Limits on short-range order in an alloy on the hyperkagome lattice

The infinite hyperkagome lattice has sites (1,−1,−1), (2,0,−1), (−1,1,−1), (1,0,0), (0,1,0), (−1,2,0), (−1,−1,1), (0,0,1), (2,2,1), (0,−1,2), (2,1,2), (1,2,2), repeated with periods (4,0,0), (0,4,0) and (0,0,4), with metric R² = x² + y² + z². A fraction θ of the sites hold solute atoms (n = 1), and the rest host atoms (n = 0). Each symmetry class of pairs has a mean P = ⟨nᵢnⱼ⟩ and a Warren–Cowley parameter α = (P − θ²)/(θ − θ²).

class | R² | example | pairs per site
1 | 2 | (1,0,0) to (0,1,0) | 2
2 | 6 | (2,0,−1) to (0,1,0) | 2
2′ | 6 | (1,0,0) to (−1,−1,1) | 1

Bound α₂′ from both sides, over all arrangements with (θ, α₁, α₂) = (1/2, −0.15, −0.3), (1/2, 0.6, 0.25), (1/2, −0.15, 0.2), (1/3, −0.35, −0.15) or (1/5, −0.2, 0.5).

An inequality that holds in every state of a small cluster can be averaged over all the cluster's symmetry images. That makes it a linear constraint on the moments (θ, P₁, P₂, P₂′) in any configuration, periodic or not. Below, a, b, c, … are the values on a cluster's sites, in order, and brackets give the classes of their pairs. Coexisting domains of periodic structures attain any weighted mean of their moments.

For (1/2, −0.15, −0.3), P = (1 + α)/4.
On the equilateral triangle a (1,0,0), b (0,1,0), c (0,0,1) [all pairs in class 1], the integer N = a+b+c has ⟨N⟩ = 3θ and ⟨N²⟩ = 3θ + 6P₁, so (N−1)(N−2) ≥ 0 gives L₁ = 1 − 3θ + 3P₁ ≥ 0.
P₁ = (3θ + L₁ − 1)/3 ≥ 1/6, so α₁ ≥ −1/3. Let I be solute atoms only where 2x + z ≡ 0, 3 mod 4 (12-site cell, space group P4₁2₁2), with moments (1/3, 0, 1/3, 0). Let II be host atoms only where 2x + y ≡ 2, 3 mod 4 (12-site cell, space group P4₁2₁2), with moments (2/3, 1/3, 2/3, 1/3). The mixture (1/2) I + (1/2) II attains it.
On (1,0,0), (0,1,0) [in class 1], L₂ = ⟨a(1−b)⟩ = θ − P₁ ≥ 0.
P₁ = θ − L₂ ≤ 1/2, so α₁ ≤ 1. Let III be the pure host, with moments (0, 0, 0, 0). Let IV be the pure solute, with moments (1, 1, 1, 1). The mixture (1/2) III + (1/2) IV attains it.

Now fix α₁ = −0.15, so that P₁ = 17/80.
On the triangle a (2,0,−1), b (1,0,0), c (0,1,0) [ab, bc in class 1; ac in 2], (a+b+c−1)(a+b+c−2) ≥ 0 gives L₃ = 1 − 3θ + 2P₁ + P₂ ≥ 0.
P₂ = 3θ + L₃ − 1 − 2P₁ ≥ 3/40, so α₂ ≥ −7/10. Let V be solute atoms only where 2x + y ≡ 0, 3 mod 4 (12-site cell, space group C222₁), with moments (1/2, 1/6, 1/6, 1/2). Let VI be solute atoms only at (0,0,1), (3,3,1), (2,1,2), (0,3,2), (2,0,3), (3,1,3), with periods (4,0,0), (0,4,0), (0,0,4) (12-site cell, space group R32), with moments (1/2, 1/4, 0, 1/4). The mixture (9/20) V + (11/20) VI attains it.
On (2,0,−1), (0,1,0) [in class 2], L₄ = ⟨b(1−a)⟩ = θ − P₂ ≥ 0.
P₂ = θ − L₄ ≤ 1/2, so α₂ ≤ 1. The mixture (51/80) I + (9/40) II + (11/80) IV attains it.

Now fix α₂ = −0.3, so that P₁ = 17/80 and P₂ = 7/40.
On (1,0,0), (0,1,0), (−1,−1,1) [ab in 1; bc in 2; ac in 2′], (a+b+c−1)(a+b+c−2) ≥ 0 gives L₅ = 1 − 3θ + P₁ + P₂ + P₂′ ≥ 0.
P₂′ = 3θ + L₅ − 1 − P₁ − P₂ ≥ 9/80, so α₂′ ≥ −11/20. Let VII be solute atoms only where y ≡ 0 mod 2 (12-site cell, space group C222₁), with moments (1/2, 1/6, 1/6, 1/6). Let VIII be solute atoms only at (2,0,−1), (−1,2,0), (0,0,1), (−2,2,1), (3,3,1), (0,−1,2), (−2,1,2), (1,2,2), (−1,1,3), (1,3,3), (1,0,4), (0,1,4), with periods (4,4,0), (4,0,4), (0,4,4) (24-site cell, space group R3), with moments (1/2, 1/4, 1/4, 0). The mixture (9/20) VII + (3/20) VI + (2/5) VIII attains it.
On the sites of L₅, (b+c−a)(b+c−a−1) ≥ 0 gives L₆ = θ − P₁ + P₂ − P₂′ ≥ 0.
P₂′ = θ − P₁ + P₂ − L₆ ≤ 37/80, so α₂′ ≤ 17/20. Let IX be host atoms only at (0,1,0), (2,2,1), (1,3,3), with periods (4,0,0), (0,4,0), (0,0,4) (12-site cell, space group R32), with moments (3/4, 1/2, 1/2, 3/4). The mixture (1/15) III + (13/20) V + (3/20) VI + (2/15) IX attains it. These bounds on α₂′ span 70% of a lone pair's range, −1 to 1.

For (1/2, 0.6, 0.25), P = (1 + α)/4, so P₁ = 2/5 and P₂ = 5/16.
On (1,−1,−1), (1,0,0), (0,1,0) [ab, bc in 1; ac in 2′], (a−b+c)(a−b+c−1) ≥ 0 gives L₇ = θ − 2P₁ + P₂′ ≥ 0.
P₂′ = 2P₁ + L₇ − θ ≥ 3/10, so α₂′ ≥ 1/5. Let X be solute atoms only at (1,−1,−5), (2,0,−5), (3,1,−5), (1,3,−5), (2,1,−2), (1,2,−2), (2,0,−1), (3,−2,0), (7,−2,0), (1,0,0), (5,0,0), (0,1,0), (−5,2,0), (7,2,0), (1,4,0), (5,4,0), (0,5,0), (2,−2,1), (6,−2,1), (3,−1,1), (7,−1,1), (0,0,1), (4,0,1), (2,2,1), (6,2,1), (−5,3,1), (7,3,1), (0,4,1), (1,−2,2), (0,−1,2), (2,1,2), (1,2,2), (0,3,2), (−2,5,2), (2,5,2), (−6,0,3), (−5,1,3), (−1,1,3), (−2,4,3), (−1,5,3), (0,1,4), (0,5,4), (0,4,5), (1,−2,6), (0,−1,6), (0,3,6), (1,−1,7), (1,3,7), with periods (4,0,4), (0,8,0), (8,4,−8) (96-site cell, space group P1), with moments (1/2, 5/16, 1/8, 1/8). The mixture (29/120) III + (1/20) VIII + (7/15) X + (29/120) IV attains it.
P₂′ = θ − P₁ + P₂ − L₆ ≤ 33/80, so α₂′ ≤ 13/20. The mixture (5/16) III + (7/20) VI + (1/20) IX + (23/80) IV attains it. These bounds on α₂′ span 23% of a lone pair's range, −1 to 1. They rule out α₂′ = 0.

For (1/2, −0.15, 0.2), P = (1 + α)/4, so P₁ = 17/80 and P₂ = 3/10.
On the sites of L₇, (a+b+c−1)(a+b+c−2) ≥ 0 gives L₈ = 1 − 3θ + 2P₁ + P₂′ ≥ 0.
P₂′ = 3θ + L₈ − 1 − 2P₁ ≥ 3/40, so α₂′ ≥ −7/10. The mixture (21/160) I + (3/16) VII + (11/20) VIII + (21/160) II attains it.
On the sites of L₅, (a+b−c)(a+b−c−1) ≥ 0 gives L₉ = θ + P₁ − P₂ − P₂′ ≥ 0.
P₂′ = θ + P₁ − P₂ − L₉ ≤ 33/80, so α₂′ ≤ 13/20. Let XI be solute atoms only at (0,−1,−2), (2,0,−1), (−1,1,−1), (1,3,−1), (5,0,0), (3,2,0), (1,4,0), (0,5,0), (3,−1,1), (0,0,1), (−1,3,1), (3,3,1), (1,−2,2), (−2,1,2), (2,1,2), (2,5,2), (1,0,4), (2,2,5), with periods (4,4,4), (4,−4,4), (−4,4,4) (48-site cell, space group R32), with moments (3/8, 1/16, 1/16, 3/8). The mixture (1/48) III + (21/80) I + (1/3) XI + (23/60) IX attains it. These bounds on α₂′ span 68% of a lone pair's range, −1 to 1.

For (1/3, −0.35, −0.15), P = (1 + 2α)/9, so P₁ = 1/30 and P₂ = 7/90.
On the tetrahedron a (1,0,0), b (0,1,0), c (−1,−1,1), d (0,0,1) [ab, ad, bd, cd in 1; bc in 2; ac in 2′], N = a+b+c+d has ⟨N⟩ = 4θ and ⟨N²⟩ = 4θ + 8P₁ + 2P₂ + 2P₂′, so (N−1)(N−2) ≥ 0 gives L₁₀ = 1 − 4θ + 4P₁ + P₂ + P₂′ ≥ 0.
P₂′ = 4θ + L₁₀ − 1 − 4P₁ − P₂ ≥ 11/90, so α₂′ ≥ 1/20. Let XII be solute atoms only where x − y − z ≡ 1 mod 4 (12-site cell, space group R32), with moments (1/4, 0, 0, 0). Let XIII be solute atoms only where 2x + 3y + z ≡ 0, 1, 6 mod 8 (24-site cell, space group P222₁), with moments (1/3, 0, 1/12, 1/4). The mixture (2/5) XII + (16/45) XIII + (2/45) I + (1/5) VII attains it.
P₂′ = θ + P₁ − P₂ − L₉ ≤ 13/45, so α₂′ ≤ 4/5. The mixture (1/15) III + (16/45) XIII + (2/45) I + (8/15) XI attains it. These bounds on α₂′ span 50% of a lone pair's range, −1/2 to 1. They rule out α₂′ = 0.

For (1/5, −0.2, 0.5), P = (1 + 4α)/25, so P₁ = 1/125 and P₂ = 3/25.
Trivially P₂′ ≥ 0, so α₂′ ≥ −1/4. Let XIV be solute atoms only at (2,0,−1), (1,0,0), (0,0,1), (−2,2,1), (2,2,1), (−1,3,1), (2,1,2), (2,0,3), (0,0,5), with periods (4,4,0), (4,0,4), (0,4,4) (24-site cell, space group R32), with moments (3/8, 1/8, 0, 0). The mixture (44/125) III + (28/125) XII + (9/25) I + (8/125) XIV attains it.
P₂′ = θ + P₁ − P₂ − L₉ ≤ 11/125, so α₂′ ≤ 3/10. The mixture (52/125) III + (8/25) XIII + (32/125) I + (1/125) IV attains it. These bounds on α₂′ span 44% of a lone pair's range, −1/4 to 1.

The searches whose results were kept took 0.4 s.